A particle in a polyiamond of 44 triangles

·· ·· ·· ▲A ·· ▲B ·· ▲C ·· ▲D ··
·· ▼E ▲F ▼G ▲H ▼I ▲J ▼K ▲L ▼M ▲N
·· ▲O ▼P ▲Q ▼R ▲S ▼T ▲U ▼V ▲W ··
▲X ▼Y ▲Z ▼a ▲b ▼c ▲d ▼e ▲f ▼g ··
▼h ▲i ▼j ▲k ▼l ▲m ▼n ·· ·· ·· ··
·· ▼o ▲p ▼q ·· ▼r ·· ·· ·· ·· ··

These equilateral triangles of side 1 are joined along their common edges. Bound the lowest eigenvalue λ₁ of the continuum −∇² with hard walls. How much must be known about the higher levels?

Bounds are rounded outwards (lower ones down, upper ones up), and the tabulated levels μ are rounded down and Ritz values up. Gaps come from the printed bounds.

The area is 11√3, so Faber–Krahn gives λ₁ ≥ 0.9535. Along the three lattice directions, chord lengths ℓ are at most (6, 5, 5) in b; (5, 5, 5) in Q and a; (6, 5, 4) in J, S, T, c and l. Each chord costs at least π²/ℓ², |∇ψ|² is 2/3 of the three squared derivatives' sum, and no triangle, listed or not, has a smaller Σ1/ℓ² than the first, so λ₁ ≥ (2π²/3)(1/36 + 1/25 + 1/25) ≥ 0.7091.

Crouzeix–Raviart functions are linear on each triangle and match only at edge midpoints. Their lowest level μ obeys μu = 16u − 4s, where s sums u over the other edges of an edge's two triangles. By Collatz–Wielandt, the largest s/u for any positive u on the 54 inner edges bounds μ from below:

edge | u | s | s/u ≤
AG | 28 | 43 + 59 = 102 | 3.643
BI | 34 | 64 + 62 = 126 | 3.706
CK | 26 | 56 + 41 = 97 | 3.731
DM | 11 | 29 + 11 = 40 | 3.637
EF | 25 | 43 + 49 = 92 | 3.680
FG | 43 | 28 + 25 + 49 + 59 = 161 | 3.745
FP | 49 | 25 + 43 + 42 + 73 = 183 | 3.735
GH | 59 | 28 + 43 + 64 + 84 = 219 | 3.712
HI | 64 | 34 + 59 + 84 + 62 = 239 | 3.735
HR | 84 | 59 + 64 + 92 + 98 = 313 | 3.727
IJ | 62 | 34 + 64 + 56 + 78 = 232 | 3.742
JK | 56 | 26 + 62 + 78 + 41 = 207 | 3.697
JT | 78 | 62 + 56 + 94 + 78 = 290 | 3.718
KL | 41 | 26 + 56 + 29 + 42 = 153 | 3.732
LM | 29 | 11 + 41 + 42 + 11 = 105 | 3.621
LV | 42 | 41 + 29 + 57 + 30 = 157 | 3.739
MN | 11 | 11 + 29 = 40 | 3.637
OP | 42 | 49 + 33 + 73 = 155 | 3.691
OY | 33 | 42 + 27 + 53 = 122 | 3.697
PQ | 73 | 49 + 42 + 92 + 89 = 272 | 3.727
QR | 92 | 84 + 73 + 89 + 98 = 344 | 3.740
Qa | 89 | 73 + 92 + 78 + 90 = 333 | 3.742
RS | 98 | 84 + 92 + 94 + 97 = 367 | 3.745
ST | 94 | 78 + 98 + 97 + 78 = 351 | 3.735
Sc | 97 | 98 + 94 + 92 + 79 = 363 | 3.743
TU | 78 | 78 + 94 + 57 + 62 = 291 | 3.731
UV | 57 | 42 + 78 + 62 + 30 = 212 | 3.720
Ue | 62 | 78 + 57 + 60 + 37 = 232 | 3.742
VW | 30 | 42 + 57 + 12 = 111 | 3.700
Wg | 12 | 30 + 14 = 44 | 3.667
XY | 27 | 33 + 13 + 53 = 99 | 3.667
Xh | 13 | 27 + 19 = 46 | 3.539
YZ | 53 | 33 + 27 + 78 + 59 = 197 | 3.717
Za | 78 | 89 + 53 + 59 + 90 = 291 | 3.731
Zj | 59 | 53 + 78 + 39 + 50 = 220 | 3.729
ab | 90 | 89 + 78 + 92 + 77 = 336 | 3.734
bc | 92 | 97 + 90 + 77 + 79 = 343 | 3.729
bl | 77 | 90 + 92 + 56 + 50 = 288 | 3.741
cd | 79 | 97 + 92 + 60 + 46 = 295 | 3.735
de | 60 | 62 + 79 + 46 + 37 = 224 | 3.734
dn | 46 | 79 + 60 + 32 = 171 | 3.718
ef | 37 | 62 + 60 + 14 = 136 | 3.676
fg | 14 | 12 + 37 = 49 | 3.500
hi | 19 | 13 + 39 + 18 = 70 | 3.685
ij | 39 | 59 + 19 + 18 + 50 = 146 | 3.744
io | 18 | 19 + 39 + 8 = 66 | 3.667
jk | 50 | 59 + 39 + 56 + 32 = 186 | 3.720
kl | 56 | 77 + 50 + 32 + 50 = 209 | 3.733
kq | 32 | 50 + 56 + 11 = 117 | 3.657
lm | 50 | 77 + 56 + 32 + 22 = 187 | 3.740
mn | 32 | 46 + 50 + 22 = 118 | 3.688
mr | 22 | 50 + 32 = 82 | 3.728
op | 8 | 18 + 11 = 29 | 3.625
pq | 11 | 32 + 8 = 40 | 3.637

So μ ≥ 16 − 4×367/98 = 50/49, from RS. Liu's bound 1/λ₁ ≤ 1/μ + (0.1893h)² allows for what such functions miss on triangles of side h. With h = 1 it gives λ₁ ≥ 0.9844. From above, take a continuous piecewise linear ψ with these values on the lattice with h = 1/2, where dots lie on the wall:

                 ·       ·       ·       ·
               ·   ·   ·   ·   ·   ·   ·   ·
     ·   ·   ·   2   ·   3   ·   2   ·   0   ·
       ·   2   5   7   8   7   6   4   2   0   ·
         ·   7  11  13  13  11   8   5   ·   ·   ·
       ·   7  13  16  17  15  12   8   4   ·
     ·   6  12  16  18  17  14  10   6   2   ·
   ·   5  10  14  17  16  14   9   5   2   ·
 ·   3   7  11  13  13  11   7   ·   ·   ·
   ·   4   7   9   9   7   5   ·
     ·   3   5   5   ·   2   ·
       ·   2   2   ·   ·   ·
         ·   ·   ·       ·

With Σψ² = 5810 and Σψψ′ = 15988 over neighbouring pairs, λ₁ ≤ 32(17430 − 15988)/(17430 + 15988) ≤ 1.381. On finer meshes, the same two methods give:

h | edges | μ | lower | upper | gap/upper | time
1/2 | 240 | 1.203 | 1.190 | 1.370 | 13% | 20 ms
1/4 | 1008 | 1.2476 | 1.244 | 1.311 | 5.1% | 30 ms
1/8 | 4128 | 1.265 | 1.264 | 1.291 | 2.1% | 0.1 s
1/16 | 16704 | 1.272 | 1.271 | 1.283 | 0.94% | 1.4 s (also bounding λ₂ to λ₅)

The finest mesh also proves λ₂ ≥ ρ = 2.53. For a normalized trial state u of energy Λ < ρ and a field σ with div σ = −Λu, let η² = ∫|σ − ∇u|². Lehmann–Goerisch gives 1/λ₁ ≤ 1/Λ + ρη²/(Λ²(ρ − Λ)).

degree | triangles | η² | lower | upper Λ | gap/upper | time
2 | 176 | 0.0196 | 1.252 | 1.291 | 3.0% | 20 ms
4 | 176 | 0.0050 | 1.270 | 1.281 | 0.86% | 40 ms
2 | 344, graded | 0.0026 | 1.2742 | 1.2795 | 0.41% | 30 ms
4 | 512, graded | 2.3424×10⁻⁵ | 1.277130 | 1.277178299 | 0.0038% | 0.1 s

Keep degree 4 without grading, whose lowest Ritz values are 1.2803, 2.551, 3.631 and 4.349. With n states, ρ must bound level n + 1 and exceed the n-th of these.

n | source of ρ | ρ | λ₁ ≥ | gap/1.2803
1 | two equal discs (Krahn–Szegő) | 1.90 | 1.265 | 1.2%
1 | h = 1/2 | 2.35 | 1.269 | 0.88%
1 | h = 1/4 | 2.47 | 1.269 | 0.88%
1 | h = 1/16 | 2.53 | 1.270 | 0.80%
2 | h = 1/16 | 3.60 | 1.2725 | 0.61%
4 | h = 1/16 | 5.64 | 1.2738 | 0.51%